From density inequalities to an energy bound: Bi⁴³⁺

Bi⁴³⁺ (zirconium-like bismuth) has 40 electrons and a fixed nucleus, with H = Σᵢ(−½∇ᵢ² − 83/rᵢ) + W (continuum, nonrelativistic, atomic units), where W sums 1/rᵢⱼ over 780 pairs. A state with density ρ has kinetic energy T ≥ K∫ρ^(5/3) with K = 2.235 (Lieb–Thirring, with Frank, Hundertmark, Jex and Nam's constant), and ⟨W⟩ ≥ D(ρ) − C∫ρ^(4/3) with C = 1.68 (Lieb–Oxford), where D is the Hartree energy. Use them to bound Bi⁴³⁺'s lowest energy E.

Bounds are rounded outwards (lower ones down, upper ones up). Gaps and percentages come from the printed numbers.

The Hartree–Fock determinant [Kr] 4d⁴ ⁵D gives E ≤ −18892. It has T = 18893 against K∫ρ^(5/3) = 13959, and a repulsion 287 below its Hartree energy against the allowance C∫ρ^(4/3) = 622 (ρ spherically averaged). So Lieb–Thirring gives away 4934, or 26% of T, and Lieb–Oxford 335.

Without W, Lieb–Thirring gives E ≥ −1.471 × 83² × 40^(1/3) ≥ −34657, where the exact shells give −83²(2/2 + 8/8 + 18/18 + 12/32) ≥ −23251. To keep W, use D(ρ) ≥ ∫Vρ − D(σ), which drops D(ρ − σ) ≥ 0. Here σ is a sum of Gaussians of charges q and radii a, with the potential V = Σq erf(r/a)/r. Then E ≥ 40μ − D(σ) + ∫min[Kρ^(5/3) − Cρ^(4/3) − (83/r − V + μ)ρ], minimized over ρ at each point. With (q, a) = (0.48, 0.0041), (3.1, 0.019), (10.5, 0.061), (25.7, 0.16) and μ = −110, E ≥ −29159. That is still 5908 below the bare shells.

Instead, apply Lieb–Thirring only to a share ε of T, just to tame the concave term, and keep the rest exact. As f(ρ) = εKρ^(5/3) − Cρ^(4/3) ≥ −C²ρ/(4εK), that costs about εT + 40C²/(4εK) = 18893ε + 12.6/ε, which suggests ε ≈ 0.026. The full bound is best at ε = 0.025, which leaves 40 electrons in h = −0.4875∇² − 83/r + V − C²/(0.1K), a shift of about 12.6. Then (q, a) = (1.2, 0.01), (5.6, 0.041), (16.6, 0.12), (16.6, 0.29) gives D(σ) ≤ 4277.62 (the unrounded sum of self-energies near 57.4, 305, 916, 379 and cross terms near 180, 187, 77.5, 827, 358, 991) and, per electron, the lower bounds 1s² −3106.97, 2s² −591.40, 2p⁶ −571.70, 3s² −202.88, 3p⁶ −193.94, 3d¹⁰ −177.68, 4s² −100.56, 4p⁶ −96.62, 4d⁴ −89.66, so E ≥ −15312.62 − 4277.62 ≥ −19591.

A better line under f is a tangent to its convex envelope g, taken at the local value of σ: f(ρ) ≥ g(σ) + g′(σ)(ρ − σ). For ε = 0.035, g = f above ρ = (C/(2εK))³ = 1238, where the determinant has about 11 electrons. Now h = −0.4825∇² − 83/r + V + g′(σ), with (q, a) = (0.15, 0.0053), (1.2, 0.012), (5.6, 0.043), (16.5, 0.12), (16.6, 0.29). The tables give its terms at a few radii (adding V's parts as rounded), and then its filled levels beside the unscreened ones.

r | σ | V | g′(σ)
0.01 | 81200 | 15 + 91 + 144 + 155 + 65 = 470 | 147
0.02 | 19700 | 7 + 59 + 137 + 154 + 64 = 421 | 34.6
0.05 | 4830 | 3 + 24 + 101 + 147 + 64 = 339 | −0.612
0.1 | 1020 | 1 + 12 + 56 + 126 + 62 = 257 | −9.02
0.2 | 183 | 0.7 + 6.0 + 28.0 + 81.0 + 55.7 = 171.4 | −9.02
0.5 | 6.25 | 0.3 + 2.4 + 11.2 + 33.0 + 32.7 = 79.6 | −9.02
1 | under 0.001 | 0.1 + 1.2 + 5.6 + 16.5 + 16.6 = 40.0 | −9.02

subshell | electrons | −83²/(1.93n²) | determinant's orbital energy | level ≥
1s | 2 | −3569 | −3074 | −3032.97
2s | 2 | −892 | −587 | −583.42
2p | 6 | −892 | −567 | −566.46
3s | 2 | −397 | −197 | −199.19
3p | 6 | −397 | −188 | −191.05
3d | 10 | −397 | −171 | −175.91
4s | 2 | −223 | −91.0 | −97.16
4p | 6 | −223 | −86.6 | −93.48
4d | 4 | −223 | −79.9 | −86.81

With D(σ) ≤ 4288.02 (the unrounded sum of self-energies near 1.69, 47.9, 291, 905, 379 and cross terms near 15.5, 21.9, 23.3, 9.69, 170, 185, 77.4, 818, 358, 985) and ∫[σg′(σ) − g(σ)] ≤ 160.41, E ≥ −15037.76 − 4288.02 − 160.41 ≥ −19487. Other shares, with σ refitted, give:

ε | constant shift: E ≥ | tangent: E ≥ | gain
0.009 | −20180 | −20179 | 1
0.02 | −19619 | −19578 | 41
0.07 | −20189 | −19605 | 584
0.1 | −20802 | −19756 | 1046

Evaluating each step in the determinant splits the gap (uncertified):

step | constant, ε = 0.025 | tangent, ε = 0.035
Lieb–Oxford | 335 | 335
Lieb–Thirring on εT | 123 | 173
replacing f by a line | 232 | 80
D(ρ − σ) | 1 | 1
the rest (orbital relaxation, mesh and rounding) | 8 | 6

The pointwise, constant and tangent bounds miss the determinant by 54%, 3.7% and 3.1% of its energy. In the last, Lieb–Oxford causes 56% of the gap. The bound −19487 closes 86% of the bare shells' gap. Onsager's smearing, which needs no share of T, gives the best bound, E ≥ −19162. The pointwise, constant and tangent bounds took 0.4, 0.8 and 5 seconds, but the constant one started from the σ of Onsager's bound, which took 3.